Bounds on the torsion barrier of H₂BAlH₂

H₂BAlH₂ has the twofold axis z pointing from B to Al, and its two ends twisted by τ from the planar (yz) form. The geometries, and the symmetries whose lowest states are wanted, are (each labelled in its own group):
τ | B–H | B–Al | Al–H′ | ∠HBAl | ∠H′AlB | state | configuration
0° | 1.21 Å | 2.17 Å | 1.59 Å | 122° | 122° | ¹A₁ in C₂v | 6a₁² 2b₂² 3b₂² 7a₁²
45° | 1.21 Å | 2.14 Å | 1.59 Å | 123° | 121° | ¹A in C₂ | 6a² 3b² 4b² 7a²
90° | 1.21 Å | 2.12 Å | 1.59 Å | 123° | 121° | ¹A₁ in C₂v | 6a₁² 2b₂² 2b₁² 7a₁²

At each geometry Ĥ is the Coulomb Hamiltonian of 8 electrons (14 more are frozen) in 9 orbitals: the highest occupied orbitals of restricted Hartree–Fock in cc-pVDZ, and the virtual combinations that complete the STO-3G space by largest overlap, less the highest 2. Its rounded integrals define a finite-basis problem, not the continuum one. Bound the energy differences, in mEh, from k Lanczos steps on each Hartree–Fock (HF) determinant. Bounds are rounded outwards. Widths are taken from the printed bounds; other table entries, intermediate steps and diagnostics use unrounded values.

As exceptions, Ritz differences, bounds on differences and percentages based on them come from bounds that are already rounded. The percentage after “at least” is rounded down.

Count each spectrum from its own HF energy (−268.867 Eh at 90°), so that the first Lanczos element is a₁ = 0. Later diagonal elements are a_k, and off-diagonal ones b_k. β is the second level rounded down, proved by an untimed Cholesky factorization of the whole matrix with its lowest state lifted. Percentages are the largest uncertified weights of excitations.
τ | HF energy | states | second level | β | largest part of b₁² | b₁ | a₂ | b₂
0° | 4.38358 | 1408 | 78% 7a₁² → 2b₁² | 348 | 15% 6a₁ 3b₂ → 8a₁ 4b₂ | 182.62 | 1200.72 | 348.01
45° | 2.22009 | 2676 | 67% 4b → 5b | 243 | 16% 6a 4b → 8a 7b | 184.62 | 1203.11 | 348.60
90° | 0 | 1408 | 77% 2b₁ → 3b₁ | 319 | 18% 6a₁ 2b₁ → 8a₁ 4b₁ | 190.33 | 1196.36 | 350.27

The lowest Ritz value U is an upper bound, and Temple's U − σ²/(β − U) a lower one. Lehmann's, the best from the same moments, is the lowest level after adding the diagonal element that makes β an eigenvalue. Take k = 2. At 90°, U = 1196.36/2 − √(1196.36²/4 + 190.33²) ≈ −29.55, with the residual σ = 350.27×29.55/√(190.33² + 29.55²) = 53.74, so Temple gives −29.55 − 53.74²/348.55 ≈ −37.9. Lehmann's extra element is 319 + 350.27²/(1196.36 − 319 + 190.33²/319) = 442.8, which gives −37.1. At 0°, U = 1200.72/2 − √(1200.72²/4 + 182.62²) ≈ −27.16, with the residual σ = 348.01×27.16/√(182.62² + 27.16²) = 51.19, so Temple gives −27.16 − 51.19²/375.16 ≈ −34.2. Lehmann's extra element is 348 + 348.01²/(1200.72 − 348 + 182.62²/348) = 475.7, which gives −33.5.

To enclose the difference between 0° and 90° (uncertified, 6.854), start from that of the HF energies, add a bound on the first one's correlation energy, and subtract the opposite bound on the second's. The correlation energies shown use Lehmann's bound:
k | ms | correlation, 90° | correlation, 0° | Ritz difference (no bound) | Temple | Lehmann | width/difference
1 | 3 | [−113.6, 0] | [−95.9, 0] | 4.4 | [−91.6, 118.0] | [−91.6, 118.0] | 31
2 | 6 | [−37.1, −29.5] | [−33.5, −27.1] | 6.8 | [−0.4, 15.2] | [0.3, 14.4] | 2.1
3 | 10 | [−32.4, −31.1] | [−29.8, −28.7] | 6.78 | [5.3, 8.4] | [5.6, 8.1] | 0.36
4 | 13 | [−31.84, −31.51] | [−29.34, −29.03] | 6.86 | [6.35, 7.38] | [6.55, 7.20] | 0.095
6 | 20 | [−31.682, −31.643] | [−29.207, −29.172] | 6.85 | [6.778, 6.941] | [6.819, 6.894] | 0.011
8 | 26 | [−31.666, −31.659] | [−29.195, −29.190] | 6.85 | [6.840, 6.867] | [6.847, 6.860] | 0.0019

Against the uncertified −31.664 and −29.193, the printed upper bounds at k = 4 are off by 0.154 and 0.163, which cancel to 0.009 in their difference. In the enclosure they add, along with Lehmann's 0.176 and 0.147, to 0.64 before its own rounding. The first row to prove that 0° lies above 90° is k = 2. Correlation within this space raises the difference by at least 56%.

τ | largest weights (uncertified) | correlation, k = 8 | above 90° | kJ/mol | CCSD(T), kJ/mol
0° | 97% RHF | [−29.195, −29.190] | [6.847, 6.860] | [17.97, 18.02] | 12.9
45° | 97% RHF | [−29.729, −29.719] | [4.150, 4.168] | [10.89, 10.95] | 6.5
90° | 97% RHF | [−31.666, −31.659] | 0 | 0 | 0

No other symmetry of the same spin in this space falls below these bounds. So in this model any path from 90° through the 0° geometry climbs at least 17.97 kJ/mol; other paths are not bounded. The last column, uncertified, correlates the valence electrons in all of cc-pVDZ. It puts 0° 28% below the middle of its interval, an effect of the small space that the bounds do not cover.